Exactly solvable pieces for the spin-2 Heisenberg model on the dice lattice

Spins 2 sit on the infinite dice lattice (the dual of the tiling 3.6.3.6). Its 2D cell has three sites (A, B1, B2), and B1(1,0) is B1 shifted by (1,0) cells. Each cell's six bonds are equivalent, with J = 1: A–B1, A–B1(1,0), A–B1(0,1), A–B2, A–B2(−1,0), A–B2(0,−1).
H = Σ J Sᵢ·Sⱼ counts each bond once, with ħ = 1. Bound the ground-state energy per site, e.

Decimal bounds are rounded outwards (lower ones down, upper ones up). Gaps and percentages come from the printed numbers.

Let c be the mean of ⟨S·S⟩ over the bonds. There are 2 bonds per site, so e = 2c. An operator inequality on a small piece, averaged over its symmetry copies, constrains c in any state. Minimizing e under such constraints gives a lower bound. A piece's sites are numbered as listed, and a sum of spins shares its letter with its quantum number.

Single bonds allow −6 ≤ c ≤ 4, so e ≥ −12, with the optimum c = −6.

Stars.
(a) On the six-arm star {A, B1, B2, B1(1,0), B1(0,1), B2(−1,0), B2(0,−1)}, K = S₂+…+S₇ and T = S₁+K give S₁·K = (1/2)T(T+1) − (1/2)K(K+1) − 3, with minimum −26 at (K, T) = (12, 10) (next −24 at (11, 9), then −22 at (10, 8)). Its six bonds give 6c ≥ −26, which the last optimum's −36 violates.
By (a), e = (1/3)(6c) ≥ −26/3, now at c = −13/3.

Complete multipartite pieces.
(b) On the square {A, A(1,0), B2, B1(1,0)} (opposite corners first), K = S₁+S₂, L = S₃+S₄ and T = K+L give K·L = (1/2)T(T+1) − (1/2)L(L+1) − (1/2)K(K+1), with minimum −20 at (K, L, T) = (4, 4, 0) (next −19 at (4, 4, 1)). Its four bonds give 4c ≥ −20, which the last optimum's −52/3 satisfies.
They gain nothing, as c = −13/3 still satisfies the one inequality kept for these pieces.

Trial states give upper bounds.
Put B1 and B2 down and A up in every cell. Then 6 of 6 bonds are antiparallel, so c = −4 and e ≤ −8.
On each antiparallel bond, with i up and j down, now apply exp(−2iθ SˣᵢSʸⱼ), and write s = sin θ, u = cos θ. These gates commute, and a partner of spin S shortens a site's mean spin by u^(2S). Summing 2S over a site's partners gives m = 24 (A) and 12 (B1, B2). With g = uᵐ⁻¹, a gated bond's ⟨S·S⟩ is multiplied by gᵢgⱼ + s(gᵢ + gⱼ):
  c = −4u³⁴ − 4su¹¹ − 4su²³
At s = 0.06, c ≈ −4.22766 and e ≤ −8.4553.

Each row keeps the pieces above it, except in the last column. Gaps run from the exact fractions above to the −8.4553 of the gated state, relative to its magnitude.
pieces added | inequalities kept for these pieces (the strongest for each left side) | e ≥ | gap | e ≥ from these and single bonds
single bonds | 2 | −12.0000 | 42% | −12.0000
stars | 1 | −8.6667 | 2.5% | −8.6667
complete multipartite pieces | 1 | −8.6667 | 2.5% | −10.0000
The last column also rests on:
  for complete multipartite pieces, e = (1/2)(4c) ≥ −10

So −8.6667 ≤ e ≤ −8.4553.